Bottom of the lowest band, from local energies, in a simple cubic lattice with space group Pa3̄

A particle in the infinite continuum has H = −∇² + V, where

V = −C₁ + 0.3 C₂
C₁ = cos x cos y cos z
C₂ = cos 2x sin 2y sin z + cyclic

Lengths are in units of a/2π and energies of (2πħ/a)²/2m, for a cube of side a. Reciprocal vectors G = (h, j, l) have integer entries, and |G|² = h² + j² + l². Bound the least energy E₀, which is measured from V's mean. “+ cyclic” adds the two images, under x → y → z → x, of all the terms before it in its sum.

Bounds and percentage ranges are rounded outwards (lower limits down, upper ones up). Percentages come from the printed numbers.

Term by term V ≥ −(1×1 + 0.3×3) = −1.9, and subdividing the cell proves V ≥ v = −1.01. To improve on E₀ ≥ −1.01, write H = (∇ + ∇S)†·(∇ + ∇S) + ε, with S real and periodic. Here ε = V + ∇²S − |∇S|² is the local energy of exp(−S). The first term is nonnegative and annihilates exp(−S), so min ε ≤ E₀ ≤ max ε (Barta).

Build S from C₁ and C₂. Each symmetrized wave C below has −∇²C = tC, so its coefficient in ∇Cᵢ·∇Cⱼ is that in CᵢCⱼ times (tᵢ + tⱼ − t)/2.

wave | t | size at most
C₁ | 3 | 1
C₂ | 9 | 3
C₃ = cos 2x + cos 2y + cos 2z | 4 | 3
C₄ = sin 2x cos y sin z + cyclic | 6 | 3
C₅ = cos(2x + 2y) + cos(2x − 2y) + cyclic | 8 | 6
C₆ = cos 2x cos 2y cos 2z | 12 | 1
C₇ = sin 3x sin 2y cos z + cyclic | 14 | 3
C₈ = cos 3x sin y sin 2z + cyclic | 14 | 3
C₉ = sin 4x cos y sin z + cyclic | 18 | 3
C₁₀ = cos(4x + 2y) + cos(4x − 2y) + cyclic | 20 | 6
C₁₁ = cos(4x + 2z) + cos(4x − 2z) + cyclic | 20 | 6
C₁₂ = cos 3x sin 3y sin 2z + cyclic | 22 | 3
C₁₃ = sin 4x cos 3y sin z + cyclic | 26 | 3
C₁₄ = sin 4x cos y sin 3z + cyclic | 26 | 3
C₁₅ = cos(4x + 4y) + cos(4x − 4y) + cyclic | 32 | 6
C₁₆ = sin 4x cos 3y sin 3z + cyclic | 34 | 3
C₁₇ = cos 4x cos 4y cos 2z + cyclic | 36 | 3

C₁² = 1/8 + (1/8) C₃ + (1/16) C₅ + (1/8) C₆, so |∇C₁|² = 3/8 + (1/8) C₃ − (1/16) C₅ − (3/8) C₆
C₁C₂ = (1/8) C₄ + (1/8) C₇ + (1/8) C₈ + (1/8) C₁₂, so ∇C₁·∇C₂ = (3/8) C₄ − (1/8) C₇ − (1/8) C₈ − (5/8) C₁₂
C₂² = 3/8 − (1/8) C₃ − (1/4) C₉ + (1/16) C₁₀ − (1/16) C₁₁ + (1/4) C₁₃ + (1/4) C₁₄ − (1/16) C₁₅ − (1/4) C₁₆ + (1/8) C₁₇, so |∇C₂|² = 27/8 − (7/8) C₃ − (1/16) C₁₀ + (1/16) C₁₁ − C₁₃ − C₁₄ + (7/16) C₁₅ + 2 C₁₆ − (9/8) C₁₇

For S = s₁C₁ + s₂C₂, ε has mean −0.375 s₁² − 3.375 s₂², and its terms include C₁ times −1 − 3 s₁ and C₂ times 0.3 − 9 s₂.

The coefficients −1/3 and 1/30 would make ∇²S cancel V. Tuned for a term-by-term estimate, S = −0.33 C₁ + 0.033 C₂ gives
ε = −0.044512875 − 0.01 C₁ + 0.003 C₂ − 0.012659625 C₃ + 0.0081675 C₄ + 0.00680625 C₅ + 0.0408375 C₆ − 0.0027225 C₇ − 0.0027225 C₈ + 0.0000680625 C₁₀ − 0.0000680625 C₁₁ − 0.0136125 C₁₂ + 0.001089 C₁₃ + 0.001089 C₁₄ − 0.0004764375 C₁₅ − 0.002178 C₁₆ + 0.001225125 C₁₇.
The waves add up to at most 0.24075 in size, so E₀ ≥ −0.2853.

Tuned for the true minimum, S = −0.32 C₁ + 0.032 C₂ gives
ε = −0.041856 − 0.04 C₁ + 0.012 C₂ − 0.011904 C₃ + 0.00768 C₄ + 0.0064 C₅ + 0.0384 C₆ − 0.00256 C₇ − 0.00256 C₈ + 0.000064 C₁₀ − 0.000064 C₁₁ − 0.0128 C₁₂ + 0.001024 C₁₃ + 0.001024 C₁₄ − 0.000448 C₁₅ − 0.002048 C₁₆ + 0.001152 C₁₇.
At (0, 0, π/2), ε ≈ −0.1065, and subdivision proves −0.1155 ≤ ε ≤ 0.041 everywhere.

Since min ε is concave in S, it can be maximized numerically, and then proved by subdivision. The listed waves join S in order of their terms' sizes in the last ε above. The shortfall is measured from the upper end of −0.04560 ≤ E₀ ≤ −0.04559, which Ritz's method and a Schur complement give in 514 fully symmetric functions (the ground state is positive, so it has that symmetry).

waves in S | rounded coefficients of C₁, C₂ | E₀ ≥ | relative shortfall | time
C₁ and C₂ | −0.32, 0.032 | −0.1155 | 153% | 0.2 s
+ C₅, C₆ | −0.33, 0.033 | −0.0775 | 70% | 1.5 s
+ C₃, C₄, C₁₂ | −0.33, 0.033 | −0.0542 | 19% | 0.5 s
+ C₇, C₈, C₁₃, C₁₆, C₁₇ | −0.33, 0.033 | −0.0517 | 13% | 0.6 s
+ C₉, C₁₀, C₁₁, C₁₄, C₁₅ | −0.33, 0.033 | −0.0498 | 9.2% | 0.8 s

Add one wave to C₁ and C₂ and optimize again, for six of the 15 others. C₃ with a rounded coefficient of −0.0066 gives E₀ ≥ −0.0945 (removing 30% of the shortfall), C₄ with 0.0037 gives −0.1112 (6.2%), C₅ with 0.0015 gives −0.0940 (31%), C₆ with 0.0046 gives −0.0801 (51%), C₇ with −0.0016 gives −0.1108 (6.7%) and C₁₂ with −0.0011 gives −0.1110 (6.4%).

Second-order perturbation theory gives −1²×(1/8)/3 − 0.3²×(3/8)/9 ≈ −0.0454167, which is provably too high, by 0.38% to 0.41% of |E₀|.